Testing a local energy checked on a grid for a linear rotor in an axial field

(a) A linear rotor has H = L² + V with V = −10 cos θ + cos²θ, in units of its rotational constant. E₀ is its lowest energy with L_z = 1. Writing ψ = f(θ) sin θ e^(iϕ) turns H into −∇² + V on f, where ∇²f = f″ + 3f′ cot θ, with weight sin³θ, and V gains the constant 2. With c = cos θ ∈ [−1, 1] and the constant 2 included, V = c² − 10c + 2. Let C be the least value of Hξ/ξ at c = −1, 0 and 1, where ξ > 0 stands for f and has −ξ′/ξ = (c + 1) sin θ. Prove or refute the claim E₀ ≥ C.
(b) As in (a), with V = −10 cos θ + 4 cos²θ (which becomes 4c² − 10c + 2) and −ξ′/ξ = (c/2 + 1) sin θ.
(c) As in (a), with V = −10 cos θ + 10 cos²θ (which becomes 10c² − 10c + 2) and −ξ′/ξ = (1 − c) sin θ.

Bounds are rounded outwards (lower ones down, upper ones up). Gaps and percentages come from the rounded numbers as printed.

(a) The local energy is c² − 10c + 2 + (5c² + 4c − 1) − (−c⁴ − 2c³ + 2c + 1) = c⁴ + 2c³ + 6c² − 8c, with the values
  c = −1: 1 − 2 + 6 + 8 = 13
  c = 0: 0
  c = 1: 1 + 2 + 6 − 8 = 1
so C = 0. But at c = 1/2 it is 1/16 + 1/4 + 3/2 − 4 = −35/16, which is lower, so Barta's inequality with ξ does not give C.

Take f = 1 + c, so that f′ = −sin θ. Averaging over the normalized measure, ⟨cⁿ⁺²⟩/⟨cⁿ⟩ = (n + 1)/(n + 5) and odd moments vanish, so ⟨c²⟩ = 1/5 and ⟨c⁴⟩ = 3/35. Then
  norm = ⟨c² + 2c + 1⟩ = 1/5 + 1 = 6/5
  kinetic = ⟨−c² + 1⟩ = −1/5 + 1 = 4/5
  potential = ⟨c⁴ − 8c³ − 17c² − 6c + 2⟩ = 3/35 − 17/5 + 2 = −46/35
and E₀ ≤ (4/5 − 46/35)/(6/5) = −3/7 < −0.42. That is less than C, so the claim is false.

A valid lower bound. For real W(θ), integrating ‖f′ + Wf‖² by parts gives H = A†A + U, with A = d/dθ + W and U = V + div W − W², where div W = W′ + 3W cot θ. As A†A ≥ 0, E₀ ≥ inf U, and a number lies under U if the difference can be written with no negative term. With W = (bc + a) sin θ, U = b²c⁴ + 2abc³ + (a² − b² + 5b + 1)c² + (−2ab + 4a − 10)c − a² − b + 2, and inf U is largest near a = 1.85 and b = −0.401. For W = (93/50 − 41c/100) sin θ,
  div W = −41c²/20 + 186c/25 + 41/100 and W² = −1681c⁴/10000 + 3813c³/2500 − 6583c²/2000 − 3813c/2500 + 8649/2500
  U = 1681c⁴/10000 − 3813c³/2500 + 4483c²/2000 − 2587c/2500 − 656/625
  U + 121/100 = (c − 1/3)²[(1 − c)(37351/30000 − 1681c/10000) + 803/40000] + (1 − c)(4051/216000 − c/64) + 97/90000 ≥ 0
so E₀ ≥ −121/100 = −1.21.

So −1.21 ≤ E₀ ≤ −0.42, a gap of 10% of the height above the bottom of the well (7.86). Numerically (uncertified) E₀ ≈ −1.141. On the same scale the lower bound misses it by 0.88%, and the upper by 9.2%. C = 0 lies above the numerical E₀ by 15% of that scale.

(b) The local energy is 4c² − 10c + 2 + (5c²/2 + 4c − 1/2) − (−c⁴/4 − c³ − 3c²/4 + c + 1) = c⁴/4 + c³ + 29c²/4 − 7c + 1/2, with the values
  c = −1: 1/4 − 1 + 29/4 + 7 + 1/2 = 14
  c = 0: 1/2
  c = 1: 1/4 + 1 + 29/4 − 7 + 1/2 = 2
so C = 1/2 = 0.5. But at c = 1/2 it is 1/64 + 1/8 + 29/16 − 7/2 + 1/2 = −67/64, which is lower, so Barta's inequality with ξ does not give C.

Take f = 1 + c, so that f′ = −sin θ. Averaging over the normalized measure, ⟨cⁿ⁺²⟩/⟨cⁿ⟩ = (n + 1)/(n + 5) and odd moments vanish, so ⟨c²⟩ = 1/5 and ⟨c⁴⟩ = 3/35. Then
  norm = ⟨c² + 2c + 1⟩ = 1/5 + 1 = 6/5
  kinetic = ⟨−c² + 1⟩ = −1/5 + 1 = 4/5
  potential = ⟨4c⁴ − 2c³ − 14c² − 6c + 2⟩ = 12/35 − 14/5 + 2 = −16/35
and E₀ ≤ (4/5 − 16/35)/(6/5) = 2/7 < 0.29. That is less than C, so the claim is false.

A valid lower bound. With W = (bc + a) sin θ, U = b²c⁴ + 2abc³ + (a² − b² + 5b + 4)c² + (−2ab + 4a − 10)c − a² − b + 2, and inf U is largest near a = 1.65 and b = −0.690. For W = (49/30 − 2c/3) sin θ,
  div W = −10c²/3 + 98c/15 + 2/3 and W² = −4c⁴/9 + 98c³/45 − 667c²/300 − 98c/45 + 2401/900
  U = 4c⁴/9 − 98c³/45 + 289c²/100 − 58c/45 − 1/900
  U + 3/16 = (c − 7/20)²[(1 − c)(64/45 − 4c/9) + 757/7800] + (1/104)(c + 17/100)² ≥ 0
so E₀ ≥ −3/16 > −0.19.

So −0.19 ≤ E₀ ≤ 0.29, a gap of 8.1% of the height above the bottom of the well (5.91). Numerically (uncertified) E₀ ≈ −0.088. On the same scale the lower bound misses it by 1.7%, and the upper by 6.4%. C = 0.5 lies above the numerical E₀ by 9.9% of that scale.

(c) The local energy is 10c² − 10c + 2 + (−5c² + 4c + 1) − (−c⁴ + 2c³ − 2c + 1) = c⁴ − 2c³ + 5c² − 4c + 2, with the values
  c = −1: 1 + 2 + 5 + 4 + 2 = 14
  c = 0: 2
  c = 1: 1 − 2 + 5 − 4 + 2 = 2
so C = 2. But at c = 1/2 it is 1/16 − 1/4 + 5/4 − 2 + 2 = 17/16, which is lower, so Barta's inequality with ξ does not give C.

Take f = 1 + c, so that f′ = −sin θ. Averaging over the normalized measure, ⟨cⁿ⁺²⟩/⟨cⁿ⟩ = (n + 1)/(n + 5) and odd moments vanish, so ⟨c²⟩ = 1/5 and ⟨c⁴⟩ = 3/35. Then
  norm = ⟨c² + 2c + 1⟩ = 1/5 + 1 = 6/5
  kinetic = ⟨−c² + 1⟩ = −1/5 + 1 = 4/5
  potential = ⟨10c⁴ + 10c³ − 8c² − 6c + 2⟩ = 6/7 − 8/5 + 2 = 44/35
and E₀ ≤ (4/5 + 44/35)/(6/5) = 12/7 < 1.715. That is less than C, so the claim is false.

A valid lower bound. With W = (bc + a) sin θ, U = b²c⁴ + 2abc³ + (a² − b² + 5b + 10)c² + (−2ab + 4a − 10)c − a² − b + 2, and inf U is largest near a = 1.38 and b = −1.47. For W = (137/100 − 73c/50) sin θ,
  div W = −73c²/10 + 137c/25 + 73/50 and W² = −5329c⁴/2500 + 10001c³/2500 + 2547c²/10000 − 10001c/2500 + 18769/10000
  U = 5329c⁴/2500 − 10001c³/2500 + 24453c²/10000 − 1299c/2500 + 15831/10000
  U − 309/200 = (c − 1/6)²[(5329/2500)(c − 169/219)² + 113/5625] + (217c/135000 + 77/33750) ≥ 0
so E₀ ≥ 309/200 = 1.545.

So 1.545 ≤ E₀ ≤ 1.715, a gap of 4.1% of the height above the bottom of the well (4.12). Numerically (uncertified) E₀ ≈ 1.6227. On the same scale the lower bound misses it by 1.9%, and the upper by 2.2%. C = 2 lies above the numerical E₀ by 9.2% of that scale.